Raising a lower bound a few operators at a time: the out-of-plane π electrons of the anion [NH-]C1=NO1

The anion CHN₂O⁻ (SMILES [NH-]C1=NO1, with its heavy atoms numbered from the left). Bond lengths in Å: N1–C, C–N3 1.27. We keep 6 electrons in 4 atom-centred combinations of RHF/cc-pVDZ orbitals, and freeze the other 24. They are 1 = p(N1), 2 = p(C), 3 = p(N3), 4 = p(O).

Let a_p and b_p remove an up and a down electron from orbital p, and E_pq = a_p†a_q + b_p†b_q. Then H = Σ h_pq E_pq + ½ Σ (pq|rs) (E_pq E_rs − δ_qr E_ps) is defined by these rounded integrals, with h_pq = h_qp and (pq|rs) = (qp|rs) = (rs|pq). Any others are set to zero. That can drop small repulsion integrals, apart from their mean field, which we add to h. With that and the rounding, this H is only a model of the active space. Energies are in millihartree.
h11 = −1588, h22 = −1863, h33 = −1849, h44 = −2120, h12 = −130, h13 = 17, h14 = 16, h23 = −154, h24 = −110, h34 = −64
(11|11) = 687, (11|22) = 362, (11|33) = 212, (11|44) = 208, (22|22) = 654, (22|33) = 358, (22|44) = 337, (33|33) = 696, (33|44) = 310, (44|44) = 786
(12|12) = 7, (23|23) = 6, (24|24) = 4
(11|12) = −7, (11|13) = 11, (11|14) = 5, (11|23) = −11, (11|24) = −6, (22|12) = −12, (22|13) = −2, (22|14) = −2, (22|23) = −6, (22|24) = −4, (22|34) = 4, (33|12) = −13, (33|13) = 11, (33|14) = −2, (33|24) = 2, (33|34) = 4, (44|12) = −9, (44|14) = 5, (44|23) = 3, (44|24) = −2

E₀ is the lowest energy of this finite-basis H for N↑ = 3 up and N↓ = 3 down electrons. Write u_p = a_p†a_p and d_p = b_p†b_p for the occupations. ⟨H⟩ is linear in the moments, the expectation values of normal-ordered products, which make up the reduced density matrices (RDMs). As H is real, we can take the state to be real, so that a product and its adjoint have the same moment. We also average every state over exchanging up and down, so that ⟨d1⟩ = ⟨u1⟩ and so on. Minimizing ⟨H⟩ over all values of the moments that meet a chosen set of necessary conditions is a semidefinite program, and gives a lower bound (the variational 2-RDM method, or bootstrap).

The N-representability conditions that we impose are:
- Sum rules: ⟨(N↑ − 3)X⟩ = ⟨(N↓ − 3)X⟩ = 0, where X is 1, a_p†a_q or b_p†b_q.
- Box bounds: a product of occupations has a moment between 0 and 1, and any other moment is within ±0.5.
- ⟨A†A⟩ ≥ 0 for each single operator A that is a product of one or two creators or annihilators.
- The square O†O has ⟨O†O⟩ ≥ 0 for every real combination O of the operators in a chosen basis, so that their moment matrix ⟨A†B⟩ is positive semidefinite. It has a block for each way of changing N↑ and N↓, up to exchanging them: a†a (with b†b and 1), a†b, aa, ba, a†a†, a†b†, a and a†. Complete blocks give the P (pair), Q (hole pair) and G (particle–hole) conditions. With only two holes, Q alone would already be exact.

This H is small enough to diagonalize, so we do that first. To make a trial state, we take the main kets of the exact lowest state, and optimize and round their amplitudes. This trial state, which we don't normalize, gives an upper bound. In its kets, pq creates the singlet pair a_p†b_q† + a_q†b_p†, and pp creates a_p†b_p†.
ψ = 200|11 33 44⟩ + 148|12 33 44⟩ + 119|11 23 44⟩ − 79|13 22 44⟩ + 57|22 33 44⟩ + 42|11 24 33⟩ + 37|11 22 44⟩ − 28|14 22 33⟩ − 23|11 22 34⟩ + 5|11 22 33⟩
Its energy is U ≈ −6541.053, and its correlation energy, counted from the determinant of its most occupied natural orbitals, is 16.5. The orbitals hold 1.52, 0.85, 1.67 and 1.95 electrons, each rounded separately. By the gap we mean U minus the lower bound, and by a gain or loss a rise or fall of the lower bound. We also solve with complete blocks beforehand, and use that bound and E₀ to judge our progress and decide when to stop.

We start with an empty basis. The bound is then −7327.

At each step we look for single operators or small groups that would rule out the current minimizer, and shortlist them, mainly by cheap estimates that use ψ. We try each candidate by solving again, and keep the one that raises the bound most per operator. Those that we show or work through are picked afterwards: the winner, and a sample that favours large gains and violations. Choices are made before rounding, and ties or very near ties are broken arbitrarily. Gains, losses and computed bounds follow from the rounded gaps, so a very small gain or loss shows as zero. Moments, matrix entries, weights and other diagnostics are each rounded from unrounded values, so they can disagree in the last digits, or show as zero when small. Numbers are computed in floating point unless they are called proved. Proved bounds are rounded outwards, and the windows between them come from the printed numbers, as do percentages. By the minimizer we mean the optimal moments, taken near their analytic centre if they aren't unique.

The dual solution is a certificate: it writes ⟨H⟩ as the bound plus nonnegative terms, such as weighted squares. A term's slack is its value in ψ, so the slacks add up to the gap and show where the bound, or ψ, falls short. In a tight certificate, an operator's square can therefore have a large weight only if the operator nearly annihilates ψ. A certificate's split into squares isn't unique, so squares that we quote in different places can come from different splits. In tables, O combines the new operators, and perhaps some already in the basis, so that its square has a negative average at the minimizer.

Step 1. The gap is 786. We try 22 candidates, and show 7.
Terms with most slack, taking at most one from each block: 161(0.5 − ⟨u1a2†a4⟩) has 62; 143(0.5 − ⟨a2†a4⟩) has 55; 129(0.5 − ⟨u3a2†a4⟩) has 50.
The off-diagonal moments that lower the minimizer's energy most, relative to ψ, are ⟨a2†a4⟩ = 0.5 (0.11 in ψ; coefficient −440 in ⟨H⟩, counting every term with this moment), ⟨a3†a4⟩ = 0.5 (−0.06 in ψ; coefficient −256 in ⟨H⟩) and ⟨a2†a3⟩ = 0.5 (0.30 in ψ; coefficient −616 in ⟨H⟩).
add | O | ⟨O†O⟩ | in ψ | gain
a2†a1, a3†a1 | a3†a1 + 0.6 a2†a1 | −0.42 | 0.009 | 51
a4†a2, d1, b4†b2 | a4†a2 + b4†b2 − 0.7 d1 | −2.2 | 0.17 | 118
b2†b1, b3†b1 | b3†b1 + 0.6 b2†b1 | −0.42 | 0.009 | 51
a1†b4, a3†b4, a4†b4 | a3†b4 + a4†b4 − 0.7 a1†b4 | −2.2 | 0.06 | 26
a2†b1, a3†b1, a4†b1 | a2†b1 + a3†b1 + a4†b1 | −3.0 | 0.04 | 52
a1†, a2†, a3†, a4† | a3† + a4† − 0.5 a1† + 0.5 a2† | −2.5 | 0.01 | 510
a2†, a3†, a4† | a3† + a4† + 0.7 a2† | −2.2 | 0.01 | 348
We keep a1†, a2†, a3† and a4†. The operator a2† + 1.9 a3† puts an electron into the bonding combination of p(C) and p(N3), φ2 + 1.9φ3 (where φ_p is orbital p), which already holds 1.00 up electrons. So its square averages to only 0.023 in ψ, against 0.57 for a2† alone. The new certificate has a2† in the square of a2† + 0.71 a1† + 0.62 a3† + 0.47 a4†, with weight 478, and its cross terms with a2† supply all of the coefficient −440 of ⟨a2†a4⟩ in ⟨H⟩.

Step 2. The gap is 275.7. We try 23 candidates, and show 7.
Off the diagonal, the energy is lowered most by ⟨a1†a2⟩ = 0.41 (0.36 in ψ; coefficient −520 in ⟨H⟩), ⟨d2a1†a2⟩ = 0.5 (0.14 in ψ; coefficient −48 in ⟨H⟩), ⟨d1a1†a3⟩ = −0.5 (−0.16 in ψ; coefficient 44 in ⟨H⟩) and ⟨d3a1†a3⟩ = −0.5 (−0.17 in ψ; coefficient 44 in ⟨H⟩).
Gains from some candidates: a2†a1 and a3†a1 → 12.1; a2†b1 and a3†b1 → 16.9; a2a1 and a3a1 → 11.1; a1†a2† and a1†a4† → 13.1; a2†b4† and a3†b4† → 9.3; a3†b1† and a3†b3† → 12.0; a4†b2† and a4†b3† → 9.3.
A larger group can help where its members can't. So when progress is slow, we may also add many of a block's operators at once, and repeatedly drop those that the certificate needs least. Of the groups along the way that are small enough for one step (never over 14) and keep over 15% of the gain that the pruning starts with, we take the one that gains most per operator. Blocks that are hardly violated or lack fewer than four operators are left out. A dash means that the operators added gain too little to be worth pruning, or that pruning left no such group.
block | lowest eigenvalue if complete | missing operators | gain from all | group left by pruning | its gain | per operator
a†a | −3.3 | 33 | 265.6 | 1, u1, a2†a3, u3, a4†a3, d1, b1†b2, b1†b3, b2†b1, d2, b2†b3, b3†b2, d3 | 178.6 | 13.7
a†b | −1.9 | 16 | 230.9 | a1†b2, a1†b3, a2†b1, a2†b2, a2†b3, a2†b4, a3†b1, a3†b2, a4†b1, a4†b2, a4†b3 | 190.6 | 17.3
aa | −0.50 | 6 | 35.8 | a2a1, a3a1, a4a1 | 18.0 | 6.0
ba | −1.8 | 16 | 142.2 | b1a1, b3a1, b1a2, b2a2, b3a2, b4a2, b1a3, b3a3, b1a4, b2a4, b3a4, b4a4 | 132.1 | 11.0
a†a† | −0.71 | 6 | 36.3 | a2†a3†, a2†a4†, a3†a4† | 32.5 | 10.8
a†b† | −2.1 | 16 | 240.2 | a1†b1†, a2†b1†, a2†b2†, a3†b1†, a3†b2†, a3†b3†, a4†b1†, a4†b2†, a4†b3†, a4†b4† | 217.5 | 21.8
We keep a1†b1†, a2†b1†, a2†b2†, a3†b1†, a3†b2†, a3†b3†, a4†b1†, a4†b2†, a4†b3† and a4†b4†.

Step 3. The gap is 58.2. We try 22 candidates, and show 7.
Slack in each block or other part of the certificate, leaving out any that rounds to zero: box bounds 56, a†b† 1, a† 1.
Terms with most slack: 32(0.5 − ⟨u1a2†a4⟩) has 12; 56(0.5 − ⟨u1a2†a3⟩) has 11; 14(0.5 + ⟨a1†b2†b1a2⟩) has 9.
Off the diagonal, the energy is lowered most by ⟨a1†b2†b1a2⟩ = −0.5 (0.16 in ψ; coefficient 14 in ⟨H⟩), ⟨u1a2†a4⟩ = 0.5 (0.11 in ψ; coefficient −24 in ⟨H⟩), ⟨u1a2†a3⟩ = 0.5 (0.30 in ψ; coefficient −44 in ⟨H⟩) and ⟨u3a1†a2⟩ = 0.5 (0.36 in ψ; coefficient −52 in ⟨H⟩).
The minimizer has ⟨d3a1†a4⟩ = −0.040 (−0.059 in ψ; coefficient −8 in ⟨H⟩) and ⟨a1†b2†b3a4⟩ = 0 (−0.025 in ψ; coefficient 0 in ⟨H⟩). For A = a3†b4†, B = a3†b1† and C = a2†b1†,
⟨A†A⟩ = 1 − ⟨u3⟩ − ⟨u4⟩ + ⟨u3d4⟩ = 0.002
⟨A†B⟩ = −⟨a1†a4⟩ + ⟨d3a1†a4⟩ = 0.029, ⟨B†B⟩ = 1 − ⟨u1⟩ − ⟨u3⟩ + ⟨u1d3⟩ = 0.050
⟨A†C⟩ = ⟨a1†b2†b3a4⟩ = 0, ⟨B†C⟩ = −⟨a2†a3⟩ + ⟨d1a2†a3⟩ = −0.092, ⟨C†C⟩ = 1 − ⟨u1⟩ − ⟨u2⟩ + ⟨u1d2⟩ = 0.17
So O = A − 0.9B − 0.4C has ⟨O†O⟩ = −0.049, against 0.0009 in ψ.
Adding a3†b4† gains 0.6.
Other candidates:
add | O | ⟨O†O⟩ | in ψ | gain
b2†b1, b3†b1, b4†b1 | b4†b1 + 0.9 b3†b1 + 0.7 b2†b1 | −1.6 | 0.01 | 30.3
b2†b1, b4†b1 | b4†b1 + 0.6 b2†b1 | −0.37 | 0.093 | 12.3
a2a1, a3a1 | a2a1 − 0.7 a3a1 | −0.23 | 0.058 | 9.3
a1†b2† | a1†b2† + a2†b1† | −0.66 | 0.65 | 10.7
a2†b3† | a2†b3† + a3†b2† | −0.80 | 0.42 | 9.1
a2†b4† | a2†b4† + a4†b2† | −1.0 | 0.05 | 4.1
We keep a1†b2†, which puts a pair into p(N1) and p(C). The operator a1†b2† + 0.6 a2†b2† puts an electron into the bonding combination of p(N1) and p(C), φ1 + 0.6φ2, which already holds 0.99 up electrons. So its square averages to only 0.0058 in ψ, against 0.16 for a1†b2† alone. The new certificate has a1†b2† in the square of a1†b2† + 0.61 a1†b1† + 0.52 a2†b2† + 0.019 a2†b1† + …, with weight 367, and its cross terms with a1†b2† supply all of the coefficient 14 of ⟨a1†b2†b1a2⟩ in ⟨H⟩.

Step 4. The gap is 47.5. We try 22 candidates, and show 9.
(a) The minimizer has ⟨u1a2†a4⟩ = 0.5 (0.11 in ψ; coefficient −24 in ⟨H⟩), ⟨u1⟩ = 0.76, ⟨u2⟩ = 0.42, ⟨u4⟩ = 0.98, ⟨u1u2⟩ = 0.18, ⟨u1u4⟩ = 0.74 and ⟨a2†a4⟩ = 0.11. For O = a1†a2† − a1†a4†,
⟨O†O⟩ = [1 − ⟨u1⟩ − ⟨u2⟩ + ⟨u1u2⟩] + [1 − ⟨u1⟩ − ⟨u4⟩ + ⟨u1u4⟩] − 2[⟨u1a2†a4⟩ − ⟨a2†a4⟩] = 0.00 + 0.00 − 0.78 = −0.78, against 0 in ψ.
Adding a1†a2† and a1†a4† would constrain ⟨u1a2†a4⟩, whose box-bound term has slack 12.3. They gain 12.2.
(b) The minimizer has ⟨u1a3†a4⟩ = 0.39 (−0.06 in ψ; coefficient 0 in ⟨H⟩), ⟨u1a2†a3⟩ = 0.5 (0.30 in ψ; coefficient −44 in ⟨H⟩) and ⟨u1u3⟩ = 0.60. For O = b4†b1 + 0.9 b3†b1 + 0.7 b2†b1,
⟨O†O⟩ = [⟨u1⟩ − ⟨u1u4⟩] + 0.81[⟨u1⟩ − ⟨u1u3⟩] + 0.49[⟨u1⟩ − ⟨u1u2⟩] − 1.8⟨u1a3†a4⟩ − 1.4⟨u1a2†a4⟩ − 1.26⟨u1a2†a3⟩ = 0.02 + 0.13 + 0.28 − 0.70 − 0.70 − 0.63 = −1.60, against 0.01 in ψ.
Adding b2†b1, b3†b1 and b4†b1 would constrain ⟨u1a2†a4⟩ and ⟨u1a2†a3⟩, whose box-bound terms have slack 12.3 + 11.1 = 23.4. They gain 30.2.
(c) The minimizer has ⟨a2†b3†b2a3⟩ = −0.5 (0.10 in ψ; coefficient 12 in ⟨H⟩), ⟨u3⟩ = 0.84 and ⟨u2d3⟩ = 0.37. For O = a2†b3† + a3†b2†,
⟨O†O⟩ = 2[1 − ⟨u2⟩ − ⟨u3⟩ + ⟨u2d3⟩] + 2⟨a2†b3†b2a3⟩ = 0.22 − 1.00 = −0.78, against 0.42 in ψ.
Adding a2†b3† would constrain ⟨a2†b3†b2a3⟩, whose box-bound term has slack 7.3. It gains 7.8.
Gains from other candidates: a2†a1 and a3†a1 → 10.7; b2†b1 and b4†b1 → 12.2; a2a1 and a3a1 → 9.3; a1†a2† and a1†a3† → 11.1; a2†a3† and a2†a4† → 7.0; a2†b4† → 4.1.
We keep b2†b1, b3†b1 and b4†b1. The operator b2†b1 + 1.9 b3†b1 puts an electron into the bonding combination of p(C) and p(N3), φ2 + 1.9φ3, which already holds 1.00 down electrons. So its square averages to only 0.023 in ψ, against 0.57 for b2†b1 alone. The new certificate has b2†b1 in the square of b3†b1 + 0.66 b2†b1 + 0.57 b4†b1, with weight 42.

Step 5. The gap is 17.34. We try 34 candidates, and show 10.
Off the diagonal, the energy is lowered most by ⟨u3a1†a2⟩ = 0.5 (0.36 in ψ; coefficient −52 in ⟨H⟩), ⟨a2†b3†b2a3⟩ = −0.5 (0.10 in ψ; coefficient 12 in ⟨H⟩) and ⟨a2†b4†b2a4⟩ = −0.5 (0.01 in ψ; coefficient 8 in ⟨H⟩).
The minimizer has ⟨u4a1†a3⟩ = −0.5 (−0.19 in ψ; coefficient 0 in ⟨H⟩). For A = a1†a4† and B = a3†a4†,
⟨A†A⟩ = 1 − ⟨u1⟩ − ⟨u4⟩ + ⟨u1u4⟩ = 0
⟨A†B⟩ = −⟨a1†a3⟩ + ⟨u4a1†a3⟩ = −0.31, ⟨B†B⟩ = 1 − ⟨u3⟩ − ⟨u4⟩ + ⟨u3u4⟩ = 0
So O = A + B has ⟨O†O⟩ = −0.62, against 0 in ψ.
Adding a1†a4† and a3†a4† would constrain ⟨u4a1†a3⟩, whose box-bound term has slack 2.5. They gain 2.49.
Other candidates:
add | O | ⟨O†O⟩ | in ψ | gain
a2†a3, d2, b2†b3 | b2†b3 − 0.9 d2 + 0.7 b2†b1 + 0.6 a2†a3 | −0.64 | 0.51 | 6.22
a3†a1 | b3†b1 + 0.6 b2†b1 + 0.3 a3†a1 | −0.014 | 0.021 | 0.00
d3 | b3†b1 + 0.7 b2†b1 − 0.2 d3 | −0.017 | 0.033 | 0.62
b4†b3 | b4†b1 − b4†b3 | −0.57 | 0.046 | 2.48
a2†b2, a2†b3, a3†b3 | a3†b3 − 0.9 a2†b2 + 0.5 a2†b3 | −0.83 | 0.26 | 7.06
a1†b3† | a1†b3† − 0.9 a3†b2† − 0.8 a2†b2† | −0.12 | 0.005 | 0.15
a2†b3† | a2†b3† + a3†b2† | −0.78 | 0.42 | 8.06
a2†b4† | a2†b4† + a4†b2† | −1.0 | 0.05 | 4.12
a3†b4† | a3†b4† − 0.8 a4†b2† + 0.5 a3†b2† | −0.016 | 0.0001 | 0.84
We keep a2†b3†, which puts a pair into p(C) and p(N3). The operator a2†b3† + 0.5 a2†b2† puts an electron into the bonding combination of p(N3) and p(C), φ3 + 0.5φ2, which already holds 0.99 down electrons. So its square averages to only 0.0027 in ψ, against 0.10 for a2†b3† alone. The new certificate has a2†b3† in the square of a2†b3† + 0.49 a4†b3† + 0.43 a3†b3† + 0.33 a2†b2† + …, with weight 414, and its cross terms with a2†b3† supply −405 of the coefficient −440 of ⟨a2†a4⟩ in ⟨H⟩.

Step 6. The gap is 9.28. We try 35 candidates, and show 10.
Off the diagonal, the energy is lowered most by ⟨u3a1†a2⟩ = 0.5 (0.36 in ψ; coefficient −52 in ⟨H⟩), ⟨a2†b4†b2a4⟩ = −0.5 (0.01 in ψ; coefficient 8 in ⟨H⟩), ⟨u2a1†a3⟩ = 0.12 (−0.19 in ψ; coefficient −8 in ⟨H⟩) and ⟨a2†a3⟩ = 0.3028 (0.3018 in ψ; coefficient −616 in ⟨H⟩).
The minimizer has ⟨u3a1†a2⟩ = 0.5 (0.36 in ψ; coefficient −52 in ⟨H⟩), ⟨u3⟩ = 0.83, ⟨u1u3⟩ = 0.60 and ⟨u2u3⟩ = 0.26. For O = a1†a3 + 0.7 a2†a3,
⟨O†O⟩ = [⟨u3⟩ − ⟨u1u3⟩] + 0.49[⟨u3⟩ − ⟨u2u3⟩] − 1.4⟨u3a1†a2⟩ = 0.230 + 0.279 − 0.700 = −0.191, against 0.017 in ψ.
Adding a1†a3 and a2†a3 would constrain ⟨u3a1†a2⟩, whose box-bound term has slack 2.3. They gain 2.56, and separately they gain 0.03 and 0.08.
Other candidates:
add | O | ⟨O†O⟩ | in ψ | gain
b4†b2 | b4†b1 − b4†b2 | −0.24 | 0.046 | 2.24
b4†b3 | b4†b1 − b4†b3 | −0.58 | 0.046 | 2.47
d4 | b3†b1 + 0.5 d4 | −0.090 | 0.22 | 2.90
a2†b2, a4†b4 | a4†b4 − 0.8 a2†b2 | −0.60 | 0.22 | 3.35
a1†a4†, a2†a4†, a3†a4† | a1†a4† + 0.9 a3†a4† + 0.4 a2†a4† | −0.68 | 0 | 5.07
a1†a4†, a3†a4† | a1†a4† + a3†a4† | −0.62 | 0 | 2.48
a1†b3† | a1†b3† + a3†b1† − 0.7 a2†b2† | −0.090 | 0.0024 | 0.07
a1†b4† | a1†b4† + 0.9 a3†b1† − 0.5 a2†b2† | −0.030 | <0.0001 | 0.00
a2†b4† | a2†b4† + a4†b2† | −1.0 | 0.05 | 4.10
We keep a2†b4†, which puts a pair into p(C) and p(O). To see why a2†b4† and a2†b2† go together, note that a2†b4†|11 24 33⟩ = −a2†b2†|11 33 44⟩. These kets have amplitudes 42 and 200 in ψ, so they cancel in a2†b4† + 0.21 a2†b2†. Its square averages to 0 in ψ, against 0.013 for a2†b4† alone. The new certificate has a2†b4† in the square of a2†b4† + 0.23 a2†b2† + 0.2 a4†b4† + 0.14 a2†b3† + …, with weight 418, and its cross terms with a2†b4† supply −355 of the coefficient −440 of ⟨a2†a4⟩ in ⟨H⟩.

Step 7. The gap is 5.18. We try 33 candidates, and show 10.
Terms with most slack: 8.0(0.5 + ⟨u4a1†a3⟩) has 2.5; 16(0.5 − ⟨u3a1†a2⟩) has 2.3.
(a) The minimizer has ⟨u4a1†a3⟩ = −0.5 (−0.19 in ψ; coefficient 0 in ⟨H⟩). For A = a1†a4† and B = a3†a4†,
⟨A†A⟩ = 1 − ⟨u1⟩ − ⟨u4⟩ + ⟨u1u4⟩ = 0
⟨A†B⟩ = −⟨a1†a3⟩ + ⟨u4a1†a3⟩ = −0.31, ⟨B†B⟩ = 1 − ⟨u3⟩ − ⟨u4⟩ + ⟨u3u4⟩ = 0
So O = A + B has ⟨O†O⟩ = −0.62, against 0 in ψ.
Adding a1†a4† and a3†a4† would constrain ⟨u4a1†a3⟩, whose box-bound term has slack 2.5. They gain 2.49.
(b) The minimizer has ⟨u4a1†a3⟩ = −0.5 (−0.19 in ψ; coefficient 0 in ⟨H⟩), ⟨u1⟩ = 0.77, ⟨u4⟩ = 0.98 and ⟨u1u3⟩ = 0.60. For O = b3†b1 + 0.5 d4,
⟨O†O⟩ = [⟨u1⟩ − ⟨u1u3⟩] + 0.25⟨u4⟩ + ⟨u4a1†a3⟩ = 0.170 + 0.245 − 0.500 = −0.085, against 0.22 in ψ.
Adding d4 would constrain ⟨u4a1†a3⟩, whose box-bound term has slack 2.5. It gains 2.90.
Gains from other candidates: a3†a1 → 0.00; d2 → 2.44; b2†b3 → 1.84; b4†b3 → 2.48; a3a1 and a3a2 → 1.69; a1†a3† and a2†a3† → 2.27; a1†a4†, a2†a4† and a3†a4† → 5.08; a1†b3† → 0.08.
We keep d4, which counts the down electrons in p(O). The new certificate has d4 in the square of b3†b1 + 0.7 b4†b1 + 0.63 b2†b1 + 0.1 d4, with weight 42.

Step 8. The gap is 2.277. We try 35 candidates, and show 8.
Terms with most slack: 11(0.5 − ⟨u3a1†a2⟩) has 1.5; the square of b3†b1 + 0.58 b2†b1 + 0.42 b4†b1 + 0.09 d4 with weight 50 has 0.6.
(a) The minimizer has ⟨u4a1†a2⟩ = 0.215 (0.36 in ψ; coefficient −36 in ⟨H⟩), ⟨u1⟩ = 0.764, ⟨u4⟩ = 0.977, ⟨u1u2⟩ = 0.19, ⟨u1u3⟩ = 0.597, ⟨a1†a2⟩ = 0.358, ⟨a1†a3⟩ = −0.190, ⟨u1a2†a3⟩ = 0.305 and ⟨u4a1†a3⟩ = −0.178. For O = b3†b1 + 0.9 d4 + 0.7 b2†b1 − 0.9,
⟨O†O⟩ = [⟨u1⟩ − ⟨u1u3⟩] + 0.81⟨u4⟩ + 0.49[⟨u1⟩ − ⟨u1u2⟩] + 0.81 + 1.8⟨u4a1†a3⟩ − 1.4⟨u1a2†a3⟩ − 1.8⟨a1†a3⟩ + 1.26⟨u4a1†a2⟩ − 1.62⟨u4⟩ − 1.26⟨a1†a2⟩ = 2.050 (diagonal) − 2.168 (cross terms) = −0.118, against 0.042 in ψ.
Adding the constant gains 1.540.
(b) The minimizer has ⟨u3a1†a2⟩ = 0.5 (0.36 in ψ; coefficient −52 in ⟨H⟩), ⟨u2⟩ = 0.426, ⟨u3⟩ = 0.83 and ⟨u1u2⟩ = 0.190. For O = b1†b2 − 0.6 d3,
⟨O†O⟩ = [⟨u2⟩ − ⟨u1u2⟩] + 0.36⟨u3⟩ − 1.2⟨u3a1†a2⟩ = 0.236 + 0.299 − 0.600 = −0.065, against 0.11 in ψ.
Adding b1†b2 and d3 would constrain ⟨u3a1†a2⟩, whose box-bound term has slack 1.54. They gain 1.781, and separately they gain 0.080 and 1.466.
(c) The minimizer has ⟨u1u4⟩ = 0.74 and ⟨u2u4⟩ = 0.40. For O = b4†b1 − b4†b2,
⟨O†O⟩ = [⟨u1⟩ − ⟨u1u4⟩] + [⟨u2⟩ − ⟨u2u4⟩] − 2[⟨a1†a2⟩ − ⟨u4a1†a2⟩] = 0.02 + 0.03 − 0.29 = −0.24, against 0.046 in ψ.
Adding b4†b2 gains 1.611.
Gains from other candidates: u4 → 1.180; d3 → 1.466; a3a1 and a3a2 → 1.192; a1†a3† and a2†a3† → 1.612; a1†b3† → 0.068.
We keep b4†b2, which moves an electron from p(C) to p(O). Since b4†b2 puts an electron into the nearly full p(O), it nearly annihilates ψ, and its square averages to only 0.023 there. The new certificate has b4†b2 in the square of b4†b1 + 0.19 b2†b1 − 0.09 b4†b2 + …, with weight 63.

With 22 operators added, the bound is −6541.719 and the gap is 0.666. We stop here to keep the program small.

If a square averages to −v at the minimizer, forcing it up to zero should raise the bound by about kv²/2, where k is its stiffness. A new operator often gains more than that, since it allows other squares too. One extra solve gives the stiffness of every square: 1/k = gᵀ(∇²Φ)⁻¹g, where g is the gradient of that average with respect to the independent moments, and Φ = −μ Σ log det is the interior-point solver's barrier, summed over the blocks and scalar inequalities, at the central path's point with μ = gap/200. These estimates can be a poor guide, so we leave them out at steps where box bounds account for much of the gap, and out of a step's table, or its set of worked examples, if that has an estimate far above the gap.

To judge what completing one block would gain, we can add up kv²/2 over the negative eigenvectors that it would have at the last minimizer:
block | lowest eigenvalue | Σ kv²/2 | gain
a†a | −0.12 | 0.004 | 0.657
a†b | −0.040 | 0.010 | 0.070
aa | −0.029 | 0.001 | 0.238
ba | −0.012 | <0.001 | 0.000
a†a† | −0.061 | <0.001 | 0.587
a†b† | −0.047 | <0.001 | 0.070
Completing every block, which gives all of P, Q and G, would leave a gap of 0.009. Adding the T1 and T2 conditions as well, ⟨O†O + OO†⟩ ≥ 0 for every cubic O, would leave 0.009.

For a proof in whole numbers, we take the conditions that we chose, and leave out operators or split blocks wherever that loses little. We then search for whole numbers near their sum-of-squares certificate for 20⟨H⟩, by lattice reduction and simulated annealing. Each Gram matrix Z below is given by its lower triangle. It is positive semidefinite, since in Gaussian elimination every pivot is positive, and so Σ Z_AB ⟨A†B⟩ ≥ 0.

b4†b1: 1288
b3†b1: 160 1084
b2†b1: 320 560 334
b4†b2: −115 0 −20 38
d4: 33 80 45 −6 7
Pivots: 1288, 1064, 0.15, 11, 0.05

a4†b3†: 30796
a4†b4†: 1920 26472
a4†b1†: −1320 280 25492
a3†b1†: 0 0 1920 22544
a3†b3†: 2080 0 0 −880 21564
a1†b1†: 0 0 280 −880 0 20160
a4†b2†: 6600 2197 7490 0 227 43 12417
a3†b2†: 0 −138 0 7330 2984 −191 939 10370
a2†b2†: 0 80 0 0 120 140 1919 3130 9912
a2†b1†: 0 18 3716 6040 −81 3695 513 927 3724 9909
a2†b4†: 0 1679 0 0 −227 −43 80 −465 1877 0 8647
a2†b3†: 4036 138 0 0 3496 191 465 120 3110 −692 1141 8426
a1†b2†: 0 −18 0 0 81 3875 0 −708 3646 140 −513 −927 7823
Pivots: 30796, 26352, 25430, 22399, 21387, 20121, 8502, 7305, 8370, 4918, 7786, 4818, 0.40

a4†: 5817
a1†: −767 108
a2†: 678 −85 82
Pivots: 5817, 6.9, 0.16

Single squares, with |O|² = O†O: 4012|a3†a4†|² + 766|a1†a4†|²
Sum rules: (N↑ − 3)(31494 + 5009 u1 − 1040 a1†a2 − 160 a1†a3 − 160 a1†a4 + 9525 u2 + 240 a2†a3 + 160 a2†a4 + 4555 u3 + 320 a3†a4 + 3833 u4 − 6420 d1 − 15700 b1†b2 + 2640 b1†b3 − 160 b1†b4 + 3168 d2 − 12960 b2†b3 − 7912 b2†b4 − 7644 d3 − 3840 b3†b4 − 10752 d4)
Subtract the averages of all these from 20⟨H⟩. For example, these coefficients of 20⟨H⟩ split as follows:
⟨a1†a2⟩: −10400 = −230 (a†a) − 59520 (a†b†) + 170 (a†) + 49180 (sum rules)
⟨a2†a3⟩: −12320 = −50720 (a†b†) + 38400 (sum rules)
⟨a2†a4⟩: −8800 = −12 (a†a) − 30848 (a†b†) − 1356 (a†) + 23416 (sum rules)
⟨a3†a4⟩: −5120 = −16000 (a†b†) + 10880 (sum rules)
⟨u1a2†a3⟩: −880 = −1120 (a†a) + 240 (sum rules)
⟨u3a1†a2⟩: −1040 = −1040 (sum rules)
⟨d3a1†a2⟩: −1040 = 14660 (a†b†) − 15700 (sum rules)
Every moment cancels, and the remainder is −130835.
So E₀ ≥ −130835/20. The computed bound was −6541.719, so this shorter proof gives up 0.031.

With the trial state, we have proved −6541.750 ≤ E₀ ≤ −6541.052, a window of 0.698, or 4.2% of ψ's correlation energy. Our earlier diagonalization gave E₀ ≈ −6541.061, so the lower bound is off by 0.689 and the upper by 0.009.